17 free fermions in a floor plan of five rectangles

A · ·
B · ·
C D E

The lettered columns are 1, 2 and 2 wide, and the rows, from the top, 1, 1 and 2 high. Spinless fermions fill the lowest 17 levels λₙ of the continuum −∇² in their union, which has hard walls. Bound each level and the total energy. How evenly do they spread?

Bounds are rounded outwards (lower ones down, upper ones up). Gaps and percentages come from the printed bounds.

With area 12, the Li–Yau bound on the sum is 2π×17²/12 ≥ 151.3. Cutting the region into rectangles, and freeing each side that isn't entirely wall, lowers every level. A rectangle's levels are π² times the sum of (half-waves/length)² along x and y:

piece | size | hard on | levels/π²
AB | 1×2 | left, right, top | 1 + (1/4)² = 17/16; 1 + (3/4)² = 25/16; too high: 1 + (5/4)² = 41/16
C | 1×2 | left, bottom | (1/2)² + (1/4)² = 5/16; (1/2)² + (3/4)² = 13/16; (1/2)² + (5/4)² = 29/16; too high: (3/2)² + (1/4)² = 37/16
DE | 4×2 | right, bottom, top | (1/8)² + (1/2)² = 17/64; (3/8)² + (1/2)² = 25/64; (5/8)² + (1/2)² = 41/64; (1/8)² + 1 = 65/64; (7/8)² + (1/2)² = 65/64; (3/8)² + 1 = 73/64; (5/8)² + 1 = 89/64; (9/8)² + (1/2)² = 97/64; (7/8)² + 1 = 113/64; (11/8)² + (1/2)² = 137/64; (1/8)² + (3/2)² = 145/64; (9/8)² + 1 = 145/64; too high: (3/8)² + (3/2)² = 153/64

Hard partitions raise every level:

piece | size | levels/π²
AB | 1×2 | 1 + (1/2)² = 5/4; 1 + 1 = 2; too high: 1 + (3/2)² = 13/4
CDE | 5×2 | (1/5)² + (1/2)² = 29/100; (2/5)² + (1/2)² = 41/100; (3/5)² + (1/2)² = 61/100; (4/5)² + (1/2)² = 89/100; (1/5)² + 1 = 26/25; (2/5)² + 1 = 29/25; 1 + (1/2)² = 5/4; (3/5)² + 1 = 34/25; (4/5)² + 1 = 41/25; (6/5)² + (1/2)² = 169/100; 1 + 1 = 2; (7/5)² + (1/2)² = 221/100; (1/5)² + (3/2)² = 229/100; (2/5)² + (3/2)² = 241/100; (6/5)² + 1 = 61/25; too high: (3/5)² + (3/2)² = 261/100

Crouzeix–Raviart levels μₙ on triangles of diameter at most h give 1/λₙ ≤ 1/μₙ + (0.1893h)² (Liu). This proves λ₁₉ ≥ 26.2, which lets the Lehmann–Goerisch method turn 18 piecewise polynomial Ritz functions into lower bounds. Level by level, there are four lower bounds and two upper ones:

n | ≥ cut | ≥ enclosing 5×4 box | ≥ Liu | ≥ Lehmann | ≤ Ritz | ≤ partitioned
1 | 2.62 | 1.01 | 2.83 | 2.8425 | 2.8426 | 2.87
2 | 3.08 | 2.19 | 3.95 | 3.9785 | 3.9786 | 4.05
3 | 3.85 | 2.86 | 5.85 | 5.8908 | 5.8909 | 6.03
4 | 6.32 | 4.04 | 8.45 | 8.5293 | 8.5294 | 8.79
5 | 8.01 | 4.16 | 9.84 | 9.9483 | 9.9484 | 10.27
6 | 10.02 | 5.94 | 10.55 | 10.6543 | 10.6545 | 11.45
7 | 10.02 | 6.02 | 11.61 | 11.7261 | 11.7262 | 12.34
8 | 10.48 | 6.93 | 12.19 | 12.3369 | 12.3371 | 12.34
9 | 11.25 | 7.13 | 12.91 | 13.0795 | 13.0796 | 13.43
10 | 13.72 | 8.78 | 14.94 | 15.1684 | 15.1686 | 16.19
11 | 14.95 | 9.10 | 16.34 | 16.5866 | 16.5869 | 16.68
12 | 15.42 | 10.26 | 17.04 | 17.3348 | 17.3351 | 19.74
13 | 17.42 | 10.48 | 19.35 | 19.7391 | 19.7393 | 19.74
14 | 17.88 | 11.44 | 21.36 | 21.7369 | 21.7398 | 21.82
15 | 21.12 | 11.86 | 21.77 | 22.2037 | 22.2076 | 22.61
16 | 22.36 | 12.33 | 22.55 | 22.9594 | 22.9668 | 23.79
17 | 22.36 | 13.42 | 23.36 | 23.8727 | 23.8792 | 24.09

Below, bracketing sums the cut and partitioned columns, and the finer Liu row and the last row sum theirs. The other rows are separate runs. Rows with a polynomial degree use Lehmann–Goerisch and Ritz, on meshes that are plain or graded towards the re-entrant corners. Liu's totals are compared with the last upper bound.

method | size | total ≥ | total ≤ | gap/upper | time
bracketing | 3 and 2 pieces | 210 | 247 | 15% | –
Liu, h = 0.50 | 306 edges | 191.1 | – | 20% | 30 ms
Liu, h = 0.13 | 5112 edges | 234.8 | – | 1.6% | 0.4 s
degree 2 | 91 functions | no bound, as Ritz value 18 is 28.65 | 260.2 | – | 4 ms
degree 3 | 217 functions | 228 | 241 | 5.4% | 20 ms
degree 3, graded | 337 functions | 229 | 240 | 4.6% | 20 ms
degree 5, graded | 1311 functions | 238.587 | 238.611 | 0.010% | 60 ms

A uniform gas would have 1.42 particles per unit area. The trial determinant has these densities, uncertified and rounded one by one:

0.97    ·    ·
1.20    ·    ·
1.40 1.59 1.41